Bounds on the magnetization curve of the spin-1/2 Heisenberg antiferromagnet on a modulated simple cubic lattice, J = (1/2, 3/4, 2/3, 1)

Spins 1/2 sit on an infinite simple cubic lattice with a periodic pattern of couplings. Its 3D cell has four sites (A1 to A4), and A2(0,−1,0) is A2 shifted by (0,−1,0) cells. Each cell's twelve bonds form four symmetry classes:
class 1, J₁ = 1/2: A1–A2(0,−1,0), A3–A4 (making dimers)
class 2, J₂ = 3/4: A1–A3(1,0,1), A1–A4, A2–A3, A2–A4(0,1,1) (making chains)
class 3, J₃ = 2/3: A1–A2(1,0,0), A3–A4(−1,1,0) (making dimers)
class 4, J₄ = 1: A1–A2, A1–A2(1,−1,0), A3–A4(−1,0,0), A3–A4(0,1,0) (making chains)
H = Σ J Sᵢ·Sⱼ − h Σ Sᶻᵢ counts each bond once, with ħ = 1. Bound the ground-state energy per site e at every h ≥ 0, and the field h* at which all spins become polarized.

Decimal bounds and ranges are rounded outwards (lower ends down, upper ends up). Gaps and the trial energy's size come from the rounded bounds.

Let c₁, c₂, c₃, c₄ be the mean of ⟨S·S⟩ over each class, and m that of ⟨Sᶻ⟩. Then e = (1/4)c₁ + (3/4)c₂ + (1/3)c₃ + c₄ − hm. A piece with total spin T has Tᶻ ≤ T, so any rising line under its levels, plotted against T, is an operator inequality in Tᶻ. Averaged over the piece's symmetry copies, it holds for these means in any state. S₁, S₂, … are a piece's spins as listed, and a sum of spins shares its letter with its quantum number.

The bond A1–A2(0,−1,0) has levels −3/4, 1/4 at T = 0, 1, so c₁ ≥ max[−3/4, 2m − 3/4].
The bond A1–A3(1,0,1) likewise gives c₂ ≥ max[−3/4, 2m − 3/4].
The bond A1–A2(1,0,0) likewise gives c₃ ≥ max[−3/4, 2m − 3/4].
The bond A1–A2 likewise gives c₄ ≥ max[−3/4, 2m − 3/4].
(a) On the six-arm star {A1, A2, A4, A2(1,0,0), A2(0,−1,0), A2(1,−1,0), A3(1,0,1)}, K = S₂+…+S₇ and T = S₁+K give S₁·K = (1/2)T(T+1) − (1/2)K(K+1) − 3/8. Its lowest level for each T is −1, −3/2, −2, 3/2 at T = 1/2, 3/2, 5/2, 7/2, and Tᶻ averages to 7m. So
  c₁ + 2c₂ + c₃ + 2c₄ ≥ max[−2, (49/2)m − 43/4].
(b) On the square {A1, A3(1,0,0), A4, A2(1,0,0)} (opposite corners first), K = S₁+S₂, L = S₃+S₄ and T = K+L give K·L = (1/2)T(T+1) − (1/2)L(L+1) − (1/2)K(K+1). Its lowest level for each T is −2, −1, 1 at T = 0, 1, 2, and Tᶻ averages to 4m. So
  2c₂ + c₃ + c₄ ≥ max[−2, 4m − 2, 8m − 3].

Minimizing e under these, with c₁ ≤ 1/4, c₂ ≤ 1/4, c₃ ≤ 1/4, c₄ ≤ 1/4 and |m| ≤ 1/2, gives a broken line:
h | optimal c₁, c₂, c₃, c₄ | optimal m | e ≥
0 to 1/2 | 1/4, −1/2, 1/4, −3/4 | 0 | −47/48
1/2 to 5/6 | 1/4, −5/8, 1/4, −5/8 | 1/16 | −91/96 − (1/16)h
5/6 to 4/3 | 1/4, −7/12, 1/12, −7/12 | 1/12 | −67/72 − (1/12)h
4/3 to 10/3 | −3/8, −3/8, −1/8, −3/8 | 3/16 | −19/24 − (3/16)h
10/3 to 14/3 | −1/4, −1/4, −1/4, −1/4 | 1/4 | −7/12 − (1/4)h
above 14/3 | 1/4, 1/4, 1/4, 1/4 | 1/2 | 7/12 − (1/2)h
As e is concave in h, and its slope is at least −1/2, only the corners need proof, each by a positive combination of the inequalities. For example:
  h = 0: e = (1/8)(−c₁) + (1/24)(−c₃) + (1/4)c₄ + (3/8)(c₁ + 2c₂ + c₃ + 2c₄) ≥ −1/32 − 1/96 − 3/16 − 3/4 = −47/48
  h = 4/3: e = (1/12)(c₂ − 2m) + (5/12)(c₄ − 2m) + (1/4)(c₁ + 2c₂ + c₃ + 2c₄) + (1/12)(2c₂ + c₃ + c₄ − 4m) ≥ −1/16 − 5/16 − 1/2 − 1/6 = −25/24
  h = 14/3: e = (1/4)(c₁ − 2m) + (3/4)(c₂ − 2m) + (1/3)(c₃ − 2m) + (c₄ − 2m) ≥ −3/16 − 9/16 − 1/4 − 3/4 = −7/4

Trial states give upper bounds. In the cone state the spins have azimuth 0° at A1, 180° at A2, 0° at A3, 180° at A4, advancing by 0°, 0° and 180° per cell along the axes, and one polar angle θ. So e ≤ −(7/12) sin²θ + (7/12) cos²θ − (1/2)h cos θ, which is least at cos θ = (3/14)h, up to 1.
State 1 has all spins up: c₁ = 1/4, c₂ = 1/4, c₃ = 1/4, c₄ = 1/4 and m = 1/2, so e ≤ 7/12 − (1/2)h.

The pieces are added one at a time below. Gaps are relative to 0.583, the size of the trial energy at h = 0. The last column is what the inequalities allow once e is at most the trial energy, before that is rounded.
h | e ≥ from bonds | with (a) | with (b) | e ≤ | gap | m over its saturated value
0 | −1.750 | −0.980 | −0.980 | −0.583 (cone) | 68% | ≤ 0.50
1 | −1.750 | −1.025 | −1.014 | −0.636 (cone) | 65% | ≤ 0.61
2 | −1.750 | −1.195 | −1.167 | −0.797 (cone) | 63% | ≤ 0.72
3 | −1.750 | −1.403 | −1.355 | −1.065 (cone) | 50% | 0.06 to 0.83
4 | −1.750 | −1.612 | −1.584 | −1.440 (cone) | 25% | 0.29 to 0.93

Above h = 14/3 the lower bound equals the polarized state's energy, so h* ≤ 14/3 < 4.667. The cone is lower than that state up to h = 14/3. So h* = 14/3 exactly.